The order of the levels of a one-electron model of Y

In the continuum in three dimensions, H = −½∇² + V(r) in atomic units, with V(r) = −(1 + 38/(1 + 3.2(e^(1.4r) − 1)))/r. The parameters are round model values. A level's label starts with its number of radial nodes plus ℓ + 1. In what order do the bound levels come, as 39 spin-½ particles fill them, and how short a proof does each step have?

Bounds are rounded outwards (lower ones down, upper ones up), and each staircase's heights away from the curve that it bounds, sometimes with an extra margin. Gaps between levels come from the printed numbers.

At a fixed energy ε, w = √r times the radial function obeys w″ = Qw in the variable ln r, with Q = (ℓ + ½)² + 2r²(V − ε). By Sturm's theorem its zeros count the sector's levels below ε, and raising Q can only remove zeros. So a staircase above Q can prove that one level is below ε, and a staircase below Q that the next is above. The table lists consecutive levels from a validated integration, leaving out the deepest, with the running number of states. It then gives the gap to the next level, between the middles of their intervals and relative to the lower one's binding energy, a separating ε, and the fewest steps found for the two staircases, with at most 60 each and round radii.

level | E between | states | gap | ε | steps
3s | −12.92 and −12.91 | 12 | 20% | – | none found
3p | −10.35 and −10.34 | 18 | 47% | −7 | 18 + 12
3d | −5.471 and −5.470 | 28 | 75% | −3 | 9 + 17
4s | −1.347 and −1.346 | 30 | 47% | −1 | 56 + 37
4p | −0.7132 and −0.7131 | 36 | 78% | −0.3 | 18 + 17
5s | −0.1544 and −0.1543 | 38 | 37% | – | none found
5p | −0.09660 and −0.09659 | 44 | 35% | −0.08 | 28 + 23
6s | −0.06257 and −0.06256 | 46 | 2.9% | – | none found
4d | −0.06077 and −0.06076 | 56 | 24% | – | none found
6p | −0.04590 and −0.04589 | 62 | – | – | –
In this model the 39 particles leave five places free in 5p.

Two of these pairs of staircases are written out below. On a step of height ±k², let a be k times its length in ln r. Then y = w′/w becomes k(y + k tanh a)/(k + y tanh a) for +k², and k(y − k tan a)/(k + y tan a) for −k². A finite first step starts w at y = k, and the last step adds a zero if it's entered with y < −k. A wall is an infinitely high step, which starts w at zero or ends the count. Each row gives the radius where a step ends, its height (proved in interval arithmetic), a, the new y and the zeros so far. The proof itself uses unrounded a and y.

For 3p < −7, Q = 2.25 − 2r + 14r² − 380r/(16e^(1.4r) − 11), and a staircase above Q must give at least two zeros:
r | height | a | y | zeros
0.0175 | 2.26 | – | 1.503 | 0
0.0295 | 0.99 | 0.5196 | 1.149 | 0
0.04 | 0.23 | 0.1460 | 0.9045 | 0
0.05 | −0.37 | 0.1357 | 0.6828 | 0
0.06 | −0.89 | 0.1720 | 0.4610 | 0
0.071 | −1.38 | 0.1977 | 0.2091 | 0
0.084 | −1.86 | 0.2293 | −0.1054 | 0
0.1 | −2.38 | 0.2690 | −0.5409 | 0
0.12 | −2.94 | 0.3126 | −1.219 | 0
0.225 | −3.54 | 1.183 | 9.946 | 1
0.39 | −5.31 | 1.267 | 0.1746 | 1
0.47 | −4.57 | 0.3989 | −0.7022 | 1
0.55 | −3.48 | 0.2932 | −1.428 | 1
0.64 | −1.92 | 0.2100 | −2.208 | 1
0.75 | 0.42 | 0.1028 | −3.289 | 1
0.94 | 5.4 | 0.5247 | −6.813 | 1
1.5 | 25.99 | 2.383 | 5.739 | 2
∞ | wall | – | – | 2

For 3d > −7, Q = 6.25 − 2r + 14r² − 380r/(16e^(1.4r) − 11), and a staircase below Q must give no zeros:
r | height | a | y | zeros
0.072 | 2.09 | – | 1.446 | 0
0.099 | 1.09 | 0.3325 | 1.233 | 0
0.125 | 0.32 | 0.1319 | 1.017 | 0
0.155 | −0.36 | 0.1291 | 0.7695 | 0
0.185 | −0.87 | 0.1650 | 0.5399 | 0
0.225 | −1.32 | 0.2249 | 0.2502 | 0
0.43 | −1.63 | 0.8269 | −0.9375 | 0
0.52 | −1 | 0.1900 | −1.378 | 0
0.62 | 0.06 | 0.04308 | −1.805 | 0
0.76 | 1.7 | 0.2655 | −2.289 | 0
1.05 | 4.65 | 0.6970 | −2.748 | 0
∞ | 12.77 | – | k ≈ 3.574 | 0

For 3d < −3, Q = 6.25 − 2r + 6r² − 380r/(16e^(1.4r) − 11), and a staircase above Q must give at least one zero:
r | height | a | y | zeros
0.09 | 6.26 | – | 2.502 | 0
0.145 | 1.34 | 0.5521 | 1.479 | 0
0.2 | −0.31 | 0.1791 | 0.9306 | 0
0.27 | −1.38 | 0.3525 | 0.3859 | 0
0.51 | −2.15 | 0.9325 | −1.174 | 0
0.67 | −0.91 | 0.2603 | −2.125 | 0
0.91 | 1.92 | 0.4242 | −4.068 | 0
1.55 | 13.01 | 1.921 | 7.615 | 1
∞ | wall | – | – | 1

For 4s > −3, Q = 0.25 − 2r + 6r² − 380r/(16e^(1.4r) − 11), and a staircase below Q must give at most three zeros:
r | height | a | y | zeros
0.0014 | 0.14 | – | 0.3742 | 0
0.0035 | −0.02 | 0.1296 | 0.2645 | 0
0.0056 | −0.18 | 0.1994 | 0.1588 | 0
0.0085 | −0.39 | 0.2606 | −0.007258 | 0
0.012 | −0.64 | 0.2759 | −0.2343 | 0
0.0165 | −0.95 | 0.3104 | −0.5927 | 0
0.023 | −1.38 | 0.3902 | −1.357 | 0
0.033 | −1.99 | 0.5093 | −4.636 | 0
0.076 | −4.12 | 1.693 | 0.6061 | 1
0.1 | −5.03 | 0.6155 | −0.8227 | 1
0.135 | −6.08 | 0.7400 | −4.421 | 1
0.7 | −8.54 | 4.810 | 1.547 | 3
0.87 | −6.62 | 0.5594 | −0.04635 | 3
1.05 | −4.63 | 0.4046 | −0.9769 | 3
1.3 | −2.05 | 0.3058 | −1.821 | 3
1.7 | 2.16 | 0.3943 | −2.373 | 3
∞ | 10.19 | – | k ≈ 3.192 | 3